A few dressed operators in place of all of T1 and T2: 4 electrons in 5 orbitals of trimethylborane with its B–C4 bond stretched to 2.15 Å

Trimethylborane (C₃H₉B, SMILES CB(C)C, with its heavy atoms numbered from the left), with its B–C4 bond stretched from 1.58 to 2.15 Å. Bond lengths in Å: C4–H12 1.09. We keep 4 electrons in 5 atom-centred combinations of RHF/cc-pVDZ orbitals, and freeze the other 28. They are 1 = sp(C4→H12), 2 = s(H12), 3 = sp(B→C4), 4 = sp(C4→B), 5 = p(B).

H = Σ h_pq E_pq + ½ Σ (pq|rs)(E_pq E_rs − δ_qr E_ps), where E_pq = a_p†a_q + b_p†b_q, and a and b annihilate up and down electrons. Our bounds are for this finite model, defined by these rounded integrals, with h_pq = h_qp, (pq|rs) = (qp|rs) = (rs|pq) and all others zero. Repulsion integrals under 2 were replaced by their mean field. All energies are in millihartree.
h11 = −1786, h22 = −1439, h33 = −1159, h44 = −1707, h55 = −878, h12 = −413, h13 = −31, h14 = −127, h15 = −27, h23 = −27, h24 = −30, h25 = −1, h34 = −198, h35 = −22, h45 = −6
(11|11) = 789, (11|22) = 493, (11|33) = 289, (11|44) = 593, (11|55) = 223, (22|22) = 799, (22|33) = 219, (22|44) = 358, (22|55) = 183, (33|33) = 598, (33|44) = 363, (33|55) = 467, (44|44) = 678, (44|55) = 267, (55|55) = 490
(12|12) = 16, (13|13) = 2, (14|14) = 58, (24|24) = 7, (34|34) = 11, (35|35) = 49
(11|12) = 4, (11|13) = 11, (11|14) = 24, (11|15) = −8, (11|23) = −3, (11|24) = 5, (11|34) = −18, (11|35) = 5, (22|12) = 28, (22|13) = 9, (22|14) = 17, (22|15) = −3, (22|23) = −6, (22|24) = −23, (22|25) = −3, (22|34) = −4, (22|35) = 11, (22|45) = 3, (33|12) = −4, (33|13) = −6, (33|14) = 16, (33|23) = −4, (33|24) = 12, (33|34) = 5, (44|12) = −18, (44|13) = 3, (44|14) = 27, (44|15) = −2, (44|24) = 19, (44|34) = −4, (44|45) = 2, (55|12) = −2, (55|13) = −5, (55|14) = 10, (55|15) = −2, (55|23) = −3, (55|24) = 8, (55|34) = −6
(12|14) = 5, (12|24) = −3, (12|34) = 2, (12|35) = 2, (13|14) = −4, (13|35) = 3, (14|24) = −3, (14|34) = 3, (14|35) = 7, (14|45) = 2, (15|34) = 2

Can we bound the energy E of the lowest singlet to within 0.07 with a few well-chosen sums of cubic operators? The variational 2-RDM (two-electron reduced density matrix) lower bound, or bootstrap, is a semidefinite program. Its unknowns are the one- and two-body moments (expectation values), and it minimizes ⟨H⟩ under conditions that the true state meets. The moments that it finds, the minimizer, need not be those of any state. They can be taken real, and averaged over spin rotations. We start with the sum rules ⟨N⟩ = 4, ⟨E_pq N⟩ = 4⟨E_pq⟩ and ⟨S²⟩ = 0, and with ⟨O†O⟩ ≥ 0 for every O that removes two electrons (the P condition), adds two (Q) or moves one (G). The three-index conditions T1 and T2 are large, so we impose them only on a few chosen operators, such as eigenvectors of their matrices at the current minimizer. Each can give a separate inequality, or a row of a small matrix, which covers their combinations too. At each step we try further conditions, shortlist them by their results, and from that list keep the cheapest that meets the target, or else the cheapest that gains at least two thirds as much as the best.

For orbital 1, say, α1 = a1†a1, β1 = b1†b1, α1′ = 1 − α1, n1 = E11, q1 = n1 − 1, S1 is its spin, and s1 projects on single occupation. A configuration lists the number of electrons in each orbital. The upper bound comes from a trial state, here the lowest singlet eigenvector, at −4813.578. Its main configurations, with their weights rounded down, are 11110 36.5%, 20110 16.1%, 11020 15.1%, 02110 9.8%, 11200 6.3%, 20020 5.6%. Numbers are computed in floating point unless they are called proved. Proved bounds are rounded outwards. Unproved energies and gains can be off by 1 in their last digit, as we round them so that they add up. Working uses the printed numbers, an expectation value given without working uses the unrounded moments, and a 0 may be a small number rounded.

Step 1. P, Q and G give −4814.696, which leaves a gap of 1.118. We show a few of the moments, rounded, in units of 10⁻⁴. We mostly pick ones that differ a lot from the trial state's, or that a test below depends on.
moment | meaning | trial state | minimizer
S1·S3 | spin correlation of sp(C4→H12) and sp(B→C4) | −124 | −160
S1·S4 | spin correlation of sp(C4→H12) and sp(C4→B) | 118 | 159
S2·S3 | spin correlation of s(H12) and sp(B→C4) | 115 | 157
S3·S4 | spin correlation of sp(B→C4) and sp(C4→B) | −4706 | −4730
E51 | an electron from sp(C4→H12) to p(B) | 705 | 717
E41² | a pair from sp(C4→H12) to sp(C4→B) | −63 | −112
E41E32 | electrons from sp(C4→H12) to sp(C4→B) and from s(H12) to sp(B→C4) | 97 | 163
Against the trial state, the minimizer changes the terms of H that move no electrons by −1.93. Among the others, it saves most on moving a pair from sp(C4→H12) to sp(C4→B) (−0.28), then an electron from sp(C4→H12) to p(B) (−0.09), then a pair from sp(B→C4) to p(B) (−0.09).

Erdahl's T1 condition is ⟨O†O + OO†⟩ ≥ 0 for any sum O of products of three annihilators. The three-body terms cancel. T2 is like T1, but for products of a creator followed by two annihilators.
We count one eigenvector for each spin multiplet, and mark the quartets with a star. T1's lowest eigenvalues are −14, −14, −13, −13, −6.9, −6.5, −4.7, −3.2, −1.5. T2's lowest eigenvalues are −25, −25, −23, −23, −19, −18, −18, −17, −14*.

To find the numbered tests, we scan thousands of simple three-index inequalities at the minimizer, and pick a few that it breaks, favouring short ones with a large estimated gain.

(1) This tests the amplitude for moving two electrons from sp(C4→H12) and s(H12) to sp(B→C4) and sp(C4→B) with the T2 operators u = b3†a3a4, v = b3†a1a2 and w = b1†a1a4, writing (u,v) for ⟨u†v + vu†⟩.
(u,u) = ⟨α3β3′α4 + α3′β3α4′⟩ = ⟨½ s3 + ⅔ S3·S4⟩ = ½(6308) + ⅔(−4730) ≈ 0.7
(v,v) = ⟨α1α2β3′ + α1′α2′β3⟩ = ⟨¼ + ¼ q1q2 − ¼ q1q3 − ¼ q2q3 + ⅓ S1·S2 + ⅓ S1·S3 + ⅓ S2·S3⟩ = 2500 + ¼(−4117) − ¼(147) − ¼(−123) + ⅓(−4371) + ⅓(−160) + ⅓(157) = 6.75
(w,w) = ⟨α1β1′α4 + α1′β1α4′⟩ = ⟨½ s1 + ⅔ S1·S4⟩ = ½(5854) + ⅔(159) = 3033
(u,v) = ⟨a3†a4†a2a1⟩ = ⟨⅙ E31E42 − ⅙ E41E32⟩ = ⅙(164) − ⅙(163) ≈ 0.2
(u,w) = ⟨−a1†b3†b1a3⟩ = ⟨⅔ S1·S3⟩ = ⅔(−160) ≈ −107
(v,w) = ⟨−a4†b3†b1a2⟩ = ⟨−⅓ E31E42 − ⅙ E41E32⟩ = −⅓(164) − ⅙(163) ≈ −82
For O = 20u + 6v + w, (O,O) = 400(0.7) + 36(6.75) + 3033 + 240(0.2) + 40(−107) + 12(−82) = −1660, which is impossible. The trial state gives 1992. Mixing in 1660/3652 ≈ 45% of the trial state would repair it, so alone it can close at most that much of the gap.

T2′ extends T2 by letting each of its two squares add its own single annihilators, on any of the same orbitals, to O. Three sets in braces give the orbitals for each of O's three factors. Eigenvectors halfway to the trial state are taken at the mean of its moments and the minimizer's.
A condition's cost is its number of Lagrange multipliers: one for an equation or inequality, and r(r + 1)/2 for each spin block with r rows, which makes 1000 for P, Q and G. Its gain is the rise in the bound when we add it and solve again.
To search for good orbitals for a type of condition, we estimate the gains of many choices, solve with up to three of the most promising, and list the best. Other candidates may just take the orbitals of a numbered test. In all we solve with 13 conditions, and list 11.
condition | cost | gain
lowest T2 eigenvector | 1 | 0.328
(1) alone | 1 | 0.080
7 lowest T1 eigenvectors as separate inequalities | 7 | 0.469
7 lowest T2 eigenvectors as separate inequalities | 7 | 0.525
7 lowest T1 eigenvectors as one matrix | 28 | 0.625
7 lowest T1 eigenvectors halfway to the trial state as one matrix | 28 | 0.734
7 lowest T2 eigenvectors as one matrix | 28 | 0.660
7 lowest T2 eigenvectors halfway to the trial state as one matrix | 28 | 0.778
10 lowest T1 eigenvectors as one matrix | 55 | 0.649
T2 on {2,3}†{4}{1,2,3} | 99 | 0.118
T2′ on the commutators [H, a_p] | 120 | 0.000
We keep the 7 lowest T2 eigenvectors as separate inequalities, and the gap falls to 0.593.

Step 2. The unit is now 10⁻⁵.
moment | meaning | trial state | minimizer
S1·S3 | spin correlation of sp(C4→H12) and sp(B→C4) | −1238 | −934
S2·S4 | spin correlation of s(H12) and sp(C4→B) | −1232 | −929
S3·S4 | spin correlation of sp(B→C4) and sp(C4→B) | −47064 | −47277
E41 | an electron from sp(C4→H12) to sp(C4→B) | 1117 | 1472
E42E13 | electrons from s(H12) to sp(C4→B) and from sp(B→C4) to sp(C4→H12) | −45321 | −44798

T1's lowest eigenvalues are −101, −89, −63, −59, −49, −46, −34, −19, −5.6. T2's lowest eigenvalues are −171, −152, −140, −134, −121, −112, −106, −106*, −99. The lowest eigenvector of T2 begins 0.33 a3†b2a2 − 0.29 a3†b3a3 − 0.26 a3†b4a2 + 0.22 a2†b3a3 − 0.22 a3†b1a1. These terms carry 36% of its weight, and on their own give ⟨O†O + OO†⟩ = 6240, so the small terms are what makes it negative.

(2) This tests the amplitude for moving two electrons from s(H12) and sp(B→C4) to sp(C4→H12) and sp(C4→B) with the T2 operators u = b4†a3a4, v = b1†a1a3 and w = b2†a1a4.
(u,u) = ⟨α3α4β4′ + α3′α4′β4⟩ = ⟨½ s4 + ⅔ S3·S4⟩ = 4
(v,v) = ⟨α1β1′α3 + α1′β1α3′⟩ = ⟨½ s1 + ⅔ S1·S3⟩ = 28560
(w,w) = ⟨α1β2′α4 + α1′β2α4′⟩ = ⟨¼ − ¼ q1q2 + ¼ q1q4 − ¼ q2q4 + ⅓ S1·S2 + ⅓ S1·S4 + ⅓ S2·S4⟩ = 20078
(u,v) = ⟨a1†b4†b1a4⟩ = ⟨−⅔ S1·S4⟩ = −620
(u,w) = ⟨−a1†b4†b2a3⟩ = ⟨−⅙ E12E43 − ⅓ E42E13⟩ = 338
(v,w) = ⟨−a4†b1†b2a3⟩ = ⟨−⅓ E12E43 − ⅙ E42E13⟩ = −21723
For O = 20u + v + w, (O,O) = 400(4) + 28560 + 20078 + 40(−620) + 40(338) + 2(−21723) = −4488, which is impossible. The trial state gives 8970. So alone it can close at most 4488/13458 ≈ 33% of the gap.

We solve with 12 conditions, and list 10.
condition | cost | gain
lowest T1 eigenvector | 1 | 0.112
(2) alone | 1 | 0.008
7 lowest T1 eigenvectors as separate inequalities | 7 | 0.179
7 lowest T2 eigenvectors as separate inequalities | 7 | 0.154
7 lowest T1 eigenvectors as one matrix | 28 | 0.214
7 lowest T1 eigenvectors halfway to the trial state as one matrix | 28 | 0.241
7 lowest T2 eigenvectors as one matrix | 28 | 0.195
7 lowest T2 eigenvectors halfway to the trial state as one matrix | 28 | 0.199
7 lowest T2 eigenvectors in one matrix with those kept | 105 | 0.262
T2 on {3,4}†{1,3}{3,4} | 126 | 0.012
We keep the 7 lowest T1 eigenvectors as separate inequalities, and the gap falls to 0.414.

Step 3. The unit is now 10⁻⁴.
moment | meaning | trial state | minimizer
S1·S3 | spin correlation of sp(C4→H12) and sp(B→C4) | −124 | −130
S1·S4 | spin correlation of sp(C4→H12) and sp(C4→B) | 118 | 125
S2·S3 | spin correlation of s(H12) and sp(B→C4) | 115 | 121
E32 | an electron from s(H12) to sp(B→C4) | −69 | −52
E51 | an electron from sp(C4→H12) to p(B) | 705 | 716

T1's lowest eigenvalues are −4.2, −3.2, −2.6, −2.3, −1.7, −1.1, −0.9, −0.6, −0.3. T2's lowest eigenvalues are −6.5, −5.9, −5.7, −5.4, −4.8, −4.5, −4.4, −4.2*, −4.0. The lowest eigenvector of T2 begins 0.32 a3†b4a2 + 0.26 a4†b3a2 + 0.20 a4†b4a2 − 0.18 a3†b4a1 + 0.17 b3†b4b2. These terms carry 27% of its weight, and on their own give ⟨O†O + OO†⟩ = 324.

We solve with 10 conditions, and list 9.
condition | cost | gain
lowest T1 eigenvector | 1 | 0.023
7 lowest T1 eigenvectors as separate inequalities | 7 | 0.054
7 lowest T2 eigenvectors as separate inequalities | 7 | 0.062
14 lowest T2 eigenvectors as separate inequalities | 14 | 0.073
7 lowest T1 eigenvectors as one matrix | 28 | 0.074
7 lowest T2 eigenvectors as one matrix | 28 | 0.077
T1 on {1,2}{1,2}{2,3,4} | 58 | 0.014
7 lowest T1 eigenvectors in one matrix with those kept | 105 | 0.181
7 lowest T2 eigenvectors in one matrix with those kept | 105 | 0.112
We keep the 7 lowest T1 eigenvectors in one matrix with those kept, and the gap falls to 0.233.

Step 4. The unit is now 10⁻⁵.
moment | meaning | trial state | minimizer
S1·S4 | spin correlation of sp(C4→H12) and sp(C4→B) | 1176 | 1284
S2·S3 | spin correlation of s(H12) and sp(B→C4) | 1152 | 1256
S2·S4 | spin correlation of s(H12) and sp(C4→B) | −1232 | −1340
E31 | an electron from sp(C4→H12) to sp(B→C4) | −246 | −32
E32 | an electron from s(H12) to sp(B→C4) | −690 | −477
Against the trial state, the minimizer changes the terms of H that move no electrons by −0.607. Among the others, it saves most on moving an electron from s(H12) to sp(B→C4) (−0.140), then an electron from sp(C4→H12) to sp(B→C4) (−0.103), then an electron from sp(C4→H12) to p(B) (−0.058).

T1's lowest eigenvalues are −23, −18, −17, −11, −7.1, −5.6, −2.6, −1.7. T2's lowest eigenvalues are −50, −45, −44, −37, −34, −31, −30, −27, −27*. The lowest eigenvector of T2 begins 0.30 b2†b2b1 + 0.24 a2†b1a1 − 0.24 a1†a4b1 − 0.22 b1†b2b1 − 0.20 a1†a4b2. These terms carry 29% of its weight, and on their own give ⟨O†O + OO†⟩ = 4273.

condition | cost | gain
lowest T2 eigenvector | 1 | 0.028
7 lowest T1 eigenvectors as separate inequalities | 7 | 0.037
7 lowest T2 eigenvectors as separate inequalities | 7 | 0.065
7 lowest T1 eigenvectors as one matrix | 28 | 0.049
7 lowest T1 eigenvectors halfway to the trial state as one matrix | 28 | 0.069
7 lowest T2 eigenvectors as one matrix | 28 | 0.072
T1 on {1}{1,3,4}{2,3,4} | 72 | 0.005
7 lowest T2 eigenvectors in one matrix with those kept | 105 | 0.077
7 lowest T1 eigenvectors in one matrix with those kept | 231 | 0.095
We keep the 7 lowest T2 eigenvectors as separate inequalities, and the gap falls to 0.168.

Step 5.
moment | meaning | trial state | minimizer
S1·S3 | spin correlation of sp(C4→H12) and sp(B→C4) | −1238 | −1322
S1·S4 | spin correlation of sp(C4→H12) and sp(C4→B) | 1176 | 1259
S2·S4 | spin correlation of s(H12) and sp(C4→B) | −1232 | −1325
E41 | an electron from sp(C4→H12) to sp(C4→B) | 1117 | 1358
E51 | an electron from sp(C4→H12) to p(B) | 7054 | 7108

T1's lowest eigenvalues are −11, −8.7, −8.1, −6.8, −4.9, −3.5, −2.6, −1.4. T2's lowest eigenvalues are −23, −21, −20, −19, −18, −15, −15, −14, −13. The lowest eigenvector of T2 begins 0.48 a4†b3a3 − 0.34 b3†b4b3 + 0.29 b4†b4b3 − 0.25 a3†a4b3 + 0.22 a3†b4a4. These terms carry 54% of its weight, and on their own give ⟨O†O + OO†⟩ = 13931.

We solve with 10 conditions, and list 9.
condition | cost | gain
7 lowest T1 eigenvectors as separate inequalities | 7 | 0.019
7 lowest T2 eigenvectors as separate inequalities | 7 | 0.034
7 lowest T1 eigenvectors as one matrix | 28 | 0.025
7 lowest T1 eigenvectors halfway to the trial state as one matrix | 28 | 0.034
7 lowest T2 eigenvectors as one matrix | 28 | 0.041
7 lowest T2 eigenvectors halfway to the trial state as one matrix | 28 | 0.049
T1 on {1,2}{1,2,3}{1,2,4} | 115 | 0.002
7 lowest T1 eigenvectors in one matrix with those kept | 231 | 0.051
7 lowest T2 eigenvectors in one matrix with those kept | 231 | 0.065
We keep the 7 lowest T2 eigenvectors halfway to the trial state as one matrix, and the gap falls to 0.119.

Step 6.
moment | meaning | trial state | minimizer
q3 | excess electrons in sp(B→C4) | −14880 | −14728
q4 | excess electrons in sp(C4→B) | 14818 | 14658
S1·S4 | spin correlation of sp(C4→H12) and sp(C4→B) | 1176 | 1219
E43 | an electron from sp(B→C4) to sp(C4→B) | 94253 | 94257
E53² | a pair from sp(B→C4) to p(B) | −1162 | −1202

T1's lowest eigenvalues are −7.5, −6.5, −5.2, −4.4, −2.6, −2.4, −1.7. T2's lowest eigenvalues are −20, −19, −17, −15, −13, −13, −12*, −11, −10. The lowest eigenvector of T2 begins 0.31 a1†b2a2 − 0.29 a2†b1a1 + 0.26 a2†b2a1 + 0.23 a3†a3b2 + 0.22 b2†b2b1. These terms carry 35% of its weight, and on their own give ⟨O†O + OO†⟩ = 16324.

condition | cost | gain
7 lowest T1 eigenvectors as separate inequalities | 7 | 0.014
7 lowest T2 eigenvectors as separate inequalities | 7 | 0.024
7 lowest T2 eigenvectors as one matrix | 22 | 0.027
7 lowest T2 eigenvectors halfway to the trial state as one matrix | 22 | 0.032
7 lowest T1 eigenvectors as one matrix | 28 | 0.020
7 lowest T1 eigenvectors in one matrix with those kept | 231 | 0.033
7 lowest T2 eigenvectors in one matrix with those kept | 379 | 0.051
We keep the 7 lowest T2 eigenvectors in one matrix with those kept, and the gap falls to 0.068.

These six additions cost 533, and meet the target. Leaving out each addition in turn would lose 0.000, 0.000, 0.040, 0.000, 0.000 and 0.051. So step 5's addition, the costliest that the target can spare, could now be dropped, which would save 28 and leave a gap of 0.068. For comparison, P, Q and G would leave 0.107 with all of T1 at a cost of 875, or 0.004 with all of T2′ at a cost of 10455.

For the conditions that we kept, the Lagrange multipliers write H as a constant plus terms with nonnegative expectation values (a sum-of-squares certificate, too long to print). Rounding them and the trial state, checking in exact arithmetic and rounding the result outwards proves −4813.646 ≤ E ≤ −4813.578.
Evaluating the certificate in the trial state shows where the remaining gap is, rounded so as to add up: 0.006 in P, 0.003 in Q, 0.025 in G, 0.012 in step 3's addition and 0.022 in step 6's addition. The other conditions have under 0.001 each.